H₅⁴⁺ as a square pyramid: a two-sided bound from Temple's inequality, with the next level bounded by Sturmians

An electron moves around these fixed nuclei, with positions (x, y, z) in bohr:
  1: charge 1 at (0, 0, 0.9)
  2: charge 1 at (1.13, 0, −0.22)
  3: charge 1 at (0, 1.13, −0.22)
  4: charge 1 at (−1.13, 0, −0.22)
  5: charge 1 at (0, −1.13, −0.22)
E is the ground-state energy. In atomic units, without the constant repulsion between the nuclei, H = −∇²/2 + V, where V is the sum over the nuclei of −(charge)/(distance from the nucleus). Write Δ for ∇².
A variational calculation with many Gaussians gives E ≈ −3.3311 (computed). It guides the search, but the proof does not rely on it. The task is to bound E from both sides, without a basis set. Proved bounds are rounded outwards at each step, and the window comes from the printed bounds.

Let E₁ be the next level among states that are even in x and y, as the lowest one is. On these states (H − E)(H − E₁) ≥ 0, as no level lies between. For a trial state with mean ⟨H⟩ < E₁ and variance σ² = ⟨H²⟩ − ⟨H⟩², that gives
  ⟨H⟩ − σ²/(E₁ − ⟨H⟩) ≤ E ≤ ⟨H⟩ (Temple's inequality).
E₁ may be replaced by a proved lower bound that is still above ⟨H⟩, but not by a variational estimate, which is too high. So first bound E₁ from below.

Let T = (k² − ∇²)/2. By the Birman–Schwinger principle, H has as many levels below −k²/2 as −kT⁻¹V has eigenvalues above k. For one nucleus of charge Z, that operator's eigenvalues are Z/n, and its eigenfunctions are the Sturmians of shell n, which are hydrogen-like orbitals that all have the exponent k. Keep the shells n ≤ N on each nucleus, and raise its other eigenvalues to Z/(N + 1). In the inner product ⟨f|T|g⟩, that gives
  −kT⁻¹V ≤ C + F,
where the number C is the sum of Z/(N + 1) over the nuclei, and F is the sum of Z(1/n − 1/(N + 1)) times the projection on each shell that is kept. F has finite rank, so its eigenvalues are those of a small matrix of the Sturmians' overlaps. These are polynomials times exponentials, such as (1 + kR) exp(−kR) for two 1s Sturmians a distance R apart. If C plus F's second largest eigenvalue on these states is at most k, then E₁ ≥ −k²/2. Each step tries one more shell on each group of nuclei, up to N = 3, and keeps the best if it gains enough. Here are the smallest such k, rounded up, as shells are added, where N is listed for the groups of nuclei {1} and {2, 3, 4, 5}:
  N | size of the matrix | C | k | F's two largest eigenvalues | −k²/2, rounded down
  1, 1 | 3 | 2.500 | 2.97 | 0.585, 0.470 | −4.42
  2, 1 | 5 | 2.333 | 2.89 | 0.702, 0.554 | −4.18
  1, 2 | 9 | 1.833 | 2.43 | 0.981, 0.590 | −2.96 (kept)
  2, 2 | 11 | 1.667 | 2.3 | 1.153, 0.629 | −2.65
  1, 3 | 21 | 1.500 | 2.2 | 1.386, 0.690 | −2.42 (kept)
  2, 3 | 23 | 1.333 | 2.13 | 1.557, 0.795 | −2.27 (kept)
One more step, not shown, raises the bound by less than 5% of its distance from the computed E, so it is not kept. At k = 2.13, the condition was verified in interval arithmetic, which proves E₁ ≥ −2.27.

Terms that are alike share a coefficient, and are written as sums:
  Σ is over all the nuclei
  Σ_A is over nucleus 1
  Σ_B is over nuclei 2, 3, 4 and 5
  Σ_K is over the pairs (1, 2), (1, 3), (1, 4) and (1, 5), 1.6 apart
  Σ_L is over the pairs (2, 3), (2, 5), (3, 4) and (4, 5), 1.6 apart
  Σ_M is over the pairs (2, 4) and (3, 5), 2.3 apart
  Σ_U is over the triples (1, 2, 4) and (1, 3, 5)
Inside a sum, a, b and d are the electron's distances from the first, second and third nucleus. So |∇a| = 1 and Δa = 2/a, and c = ∇a·∇b is the cosine of the angle between the directions to the two nuclei. Also r² = x² + y² + z².

Now take ψ = P, with P a combination of Slater-like functions, so that Hψ = VP − ΔP/2. The variance is the mean square of Hψ/ψ − ⟨H⟩, the deviation of the local energy. The tables of regions show where that is large, but do not steer the search. Each round scans a fixed list of functions, with exponents and constants sized from the variational calculation, skipping any that are nearly combinations of those in use. Of the candidates that do not raise ⟨H⟩ too far, it keeps the one that gives the least σ². The others shown are sampled afterwards, favouring a low σ² or ⟨H⟩ but leaving out near-ties with the one kept. These rounds are only computed, and the last state is then treated rigorously.

Using the computed E, draw an exponent at random near 0.9√(−2E), and round it. Start with equal orbitals on all the nuclei, P = Σ(exp(−2.5a)).
Then ⟨H⟩ ≈ −2.81 and σ² ≈ 8.7. Temple's correction is about 8.7/0.54 ≈ 16.

Round 1. The variance comes from these regions:
  region | probability | share of σ² | mean deviation there
  within 0.5 of nucleus 1 | 8% | 16% | 1.7
  within 0.5 of nucleus 2, 3, 4 or 5 | 29% | 71% | 2.1
  elsewhere | 63% | 13% | −1.2
Some of the candidates have these Laplacians:
  f = Σ_L(exp(−2a − 0.5b) + exp(−0.5a − 2b)), Δf = Σ_L((−4/a − 1/b + 4.25 + 2c) exp(−2a − 0.5b) + (−1/a − 4/b + 4.25 + 2c) exp(−0.5a − 2b)).
  f = Σ_M((a + b)² exp(−1.25a − 1.25b)), Δf = Σ_M((4(a + b)/a − 2.5(a + b)²/a + 4(a + b)/b − 2.5(a + b)²/b + 4(1 + c) − 10(1 + c)(a + b) + 3.125(1 + c)(a + b)²) exp(−1.25a − 1.25b)).
  f = Σ_M((a + b) exp(−1.25a − 1.25b)), Δf = Σ_M((2/a − 2.5(a + b)/a + 2/b − 2.5(a + b)/b − 5(1 + c) + 3.125(1 + c)(a + b)) exp(−1.25a − 1.25b)).
With the coefficients that minimize σ² for each of the 90 candidates, the results include:
  function | its coefficient | ⟨H⟩ | σ²
  Σ_L(exp(−2a − 0.5b) + exp(−0.5a − 2b)) | −2.9 | −2.9601 | 1.70
  Σ_M((a + b)² exp(−1.25a − 1.25b)) | 2.9 | −3.2011 | 0.242
  Σ_M((a + b) exp(−1.25a − 1.25b)) | 12 | −3.2734 | 0.0952
  Σ_U((a + b + d) exp(−0.84a − 0.84b − 0.84d)) | 7.3 | −3.3205 | 0.0291
Keep Σ_U((a + b + d) exp(−0.84a − 0.84b − 0.84d)). Rounded, P = Σ(exp(−2.5a)) + 7 Σ_U((a + b + d) exp(−0.84a − 0.84b − 0.84d)).
Then ⟨H⟩ ≈ −3.321 and σ² ≈ 0.029. Temple's correction is about 0.029/1.1 ≈ 0.026.

Round 2. The variance comes from these regions:
  region | probability | share of σ² | mean deviation there
  within 0.5 of nucleus 1 | 7% | 3% | −0.01
  within 0.5 of nucleus 2, 3, 4 or 5 | 12% | 42% | −0.20
  in between | 81% | 54% | 0.03
  over 2 from every nucleus | under 0.5% | 1% | 0.19
Some of the candidates have these Laplacians:
  f = r² exp(−2.5√(1 + r²)), Δf = (6 + 6.25r⁴/(1 + r²) + 2.5r⁴/((1 + r²)√(1 + r²)) − 17.5r²/√(1 + r²)) exp(−2.5√(1 + r²)).
  f = Σ_L(ab exp(−2a − 2b)), Δf = Σ_L((2a/b + 2b/a − 8a − 8b + 2c + 8ab − 4ac − 4bc + 8abc) exp(−2a − 2b)).
  f = Σ_L(ab exp(−3a − 3b)), Δf = Σ_L((2a/b + 2b/a − 6a(2 + c) − 6b(2 + c) + 2c + 18ab(1 + c)) exp(−3a − 3b)).
  f = z exp(−2.5√(1 + r²))/(1 + r²), Δf = (−12.5z/((1 + r²)√(1 + r²)) − 10z/(1 + r²)² + 6.25r²z/(1 + r²)² + 12.5r²z/((1 + r²)²√(1 + r²)) + 8r²z/(1 + r²)³) exp(−2.5√(1 + r²)).
  f = Σ_K((b² − a²) exp(−6b)), Δf = Σ_K((12a²/b − 36b − 36a² + 24ac + 36b²) exp(−6b)).
  f = Σ_K((a + b) exp(−1.25a − 1.25b)), Δf = Σ_K((2/a − 2.5(a + b)/a + 2/b − 2.5(a + b)/b − 5(1 + c) + 3.125(1 + c)(a + b)) exp(−1.25a − 1.25b)).
With the coefficients that minimize σ² for each of the 89 candidates, the results include:
  function | its coefficient | ⟨H⟩ | σ²
  r² exp(−2.5√(1 + r²)) | −1.9 | −3.3213 | 0.0275
  Σ_L(ab exp(−2a − 2b)) | 4.5 | −3.3265 | 0.0174
  Σ_L(ab exp(−3a − 3b)) | 24 | −3.3260 | 0.0138
  z exp(−2.5√(1 + r²))/(1 + r²) | no gain (meaning under about 1%)
  Σ_K((b² − a²) exp(−6b)) | 0.053 | −3.3219 | 0.0191
  Σ_K((a + b) exp(−1.25a − 1.25b)) | −1.6 | −3.3265 | 0.0234
Keep Σ_L(ab exp(−3a − 3b)). Rounded, P = Σ(exp(−2.5a)) + 5.7 Σ_U((a + b + d) exp(−0.84a − 0.84b − 0.84d)) + 24 Σ_L(ab exp(−3a − 3b)).
Then ⟨H⟩ ≈ −3.326 and σ² ≈ 0.014. Temple's correction is about 0.014/1.1 ≈ 0.013.

Round 3. The variance comes from these regions:
  region | probability | share of σ² | mean deviation there
  within 0.5 of nucleus 1 | 7% | 10% | within ±0.005
  within 0.5 of nucleus 2, 3, 4 or 5 | 13% | 31% | −0.08
  in between | 80% | 58% | 0.01
  over 2 from every nucleus | under 0.5% | 1% | 0.17
Some of the candidates have these Laplacians:
  f = Σ_K(a exp(−2.5b)), Δf = Σ_K((2/a − 5a/b + 6.25a − 5c) exp(−2.5b)).
  f = Σ_M((a² − b²) exp(−6a) + (b² − a²) exp(−6b)), Δf = Σ_M((−36a + 12b²/a + 36a² − 36b² + 24bc) exp(−6a) + (12a²/b − 36b − 36a² + 24ac + 36b²) exp(−6b)).
  f = Σ_A(a exp(−2.5a)), Δf = Σ_A((2/a − 10 + 6.25a) exp(−2.5a)).
  f = Σ_K(ab exp(−2a − 2b)), Δf = Σ_K((2a/b + 2b/a − 8a − 8b + 2c + 8ab − 4ac − 4bc + 8abc) exp(−2a − 2b)).
With the coefficients that minimize σ² for each of the 88 candidates, the results include:
  function | its coefficient | ⟨H⟩ | σ²
  Σ_K(a exp(−2.5b)) | no gain
  Σ_M((a² − b²) exp(−6a) + (b² − a²) exp(−6b)) | 0.0049 | −3.3257 | 0.0136
  Σ_K((a + b) exp(−1.25a − 1.25b)) | −1.2 | −3.3295 | 0.00903
  Σ_A(a exp(−2.5a)) | no gain
  Σ_K(ab exp(−2a − 2b)) | no gain
Keep Σ_K((a + b) exp(−1.25a − 1.25b)). Rounded, P = Σ(exp(−2.5a)) + 7.5 Σ_U((a + b + d) exp(−0.84a − 0.84b − 0.84d)) + 20 Σ_L(ab exp(−3a − 3b)) − 1.2 Σ_K((a + b) exp(−1.25a − 1.25b)).
Then ⟨H⟩ ≈ −3.3294 and σ² ≈ 0.0093. Temple's correction is about 0.0093/1.1 ≈ 0.0085.

Round 4. The variance comes from these regions:
  region | probability | share of σ² | mean deviation there
  within 0.5 of nucleus 1 | 6% | 13% | −0.07
  within 0.5 of nucleus 2, 3, 4 or 5 | 13% | 36% | −0.07
  in between | 81% | 50% | 0.02
  over 2 from every nucleus | under 0.5% | 1% | 0.13
Some of the candidates have these Laplacians:
  f = Σ_B(a exp(−2.5a)), Δf = Σ_B((2/a − 10 + 6.25a) exp(−2.5a)).
  f = Σ_K(exp(−0.5a − 2b)), Δf = Σ_K((−1/a − 4/b + 4.25 + 2c) exp(−0.5a − 2b)).
  f = Σ_K(exp(−2a − 2b)), Δf = Σ_K((−4/a − 4/b + 8 + 8c) exp(−2a − 2b)).
With the coefficients that minimize σ² for each of the 87 candidates, the results include:
  function | its coefficient | ⟨H⟩ | σ²
  Σ_B(a exp(−2.5a)) | 0.31 | −3.3300 | 0.00716
  Σ_K(exp(−0.5a − 2b)) | 0.33 | −3.3297 | 0.00822
  Σ_K(exp(−2a − 2b)) | 0.73 | −3.3293 | 0.00840
  Σ_K((b² − a²) exp(−6b)) | 0.029 | −3.3296 | 0.00761
Keep Σ_B(a exp(−2.5a)). Rounded, P = Σ(exp(−2.5a)) + 7.4 Σ_U((a + b + d) exp(−0.84a − 0.84b − 0.84d)) + 13 Σ_L(ab exp(−3a − 3b)) − 1.5 Σ_K((a + b) exp(−1.25a − 1.25b)) + 0.3 Σ_B(a exp(−2.5a)).
Then ⟨H⟩ ≈ −3.3300 and σ² ≈ 0.0073. Temple's correction is about 0.0073/1.1 ≈ 0.0066.

Round 5. The variance comes from these regions:
  region | probability | share of σ² | mean deviation there
  within 0.5 of nucleus 1 | 6% | 29% | −0.09
  within 0.5 of nucleus 2, 3, 4 or 5 | 14% | 31% | −0.05
  in between | 80% | 39% | 0.01
  over 2 from every nucleus | under 0.5% | 1% | 0.13
Some of the candidates have these Laplacians:
  f = Σ_K((a² − b²) exp(−6a)), Δf = Σ_K((−36a + 12b²/a + 36a² − 36b² + 24bc) exp(−6a)).
  f = Σ_M(ab exp(−1.25a − 1.25b)), Δf = Σ_M((2a/b + 2b/a − 2.5a(2 + c) − 2.5b(2 + c) + 2c + 3.125ab(1 + c)) exp(−1.25a − 1.25b)).
  f = Σ_K(exp(−1.25a − 2.5b)), Δf = Σ_K((−2.5/a − 5/b + 1.5625(5 + 4c)) exp(−1.25a − 2.5b)).
With the coefficients that minimize σ² for each of the 86 candidates, the results include:
  function | its coefficient | ⟨H⟩ | σ²
  Σ_L(exp(−2.5b)/(1 + a) + exp(−2.5a)/(1 + b)) | 0.19 | −3.3299 | 0.00624
  Σ_K((a² − b²) exp(−6a)) | 0.0078 | −3.3300 | 0.00553
  Σ_M(ab exp(−1.25a − 1.25b)) | −1.8 | −3.3305 | 0.00407
  Σ_K(exp(−1.25a − 2.5b)) | 1.3 | −3.3303 | 0.00487
Keep Σ_M(ab exp(−1.25a − 1.25b)). Rounded, P = Σ(exp(−2.5a)) + 8.8 Σ_U((a + b + d) exp(−0.84a − 0.84b − 0.84d)) + 5 Σ_L(ab exp(−3a − 3b)) − 1.8 Σ_K((a + b) exp(−1.25a − 1.25b)) + 0.74 Σ_B(a exp(−2.5a)) − 1.8 Σ_M(ab exp(−1.25a − 1.25b)).
Then ⟨H⟩ ≈ −3.3306 and σ² ≈ 0.0041. Temple's correction is about 0.0041/1.1 ≈ 0.0037.
One more round still finds a gain, but only five rounds were planned, so stop here.

For the last state kept, integration with interval arithmetic on boxes, with separate bounds at the nuclei and far away, gives −3.33088 ≤ ⟨H⟩ ≤ −3.33025 and σ² ≤ 0.00413. Temple's correction is at most 0.00413/1.06 ≤ 0.00390, which proves −3.33478 ≤ E ≤ −3.33025, a window of 0.0045.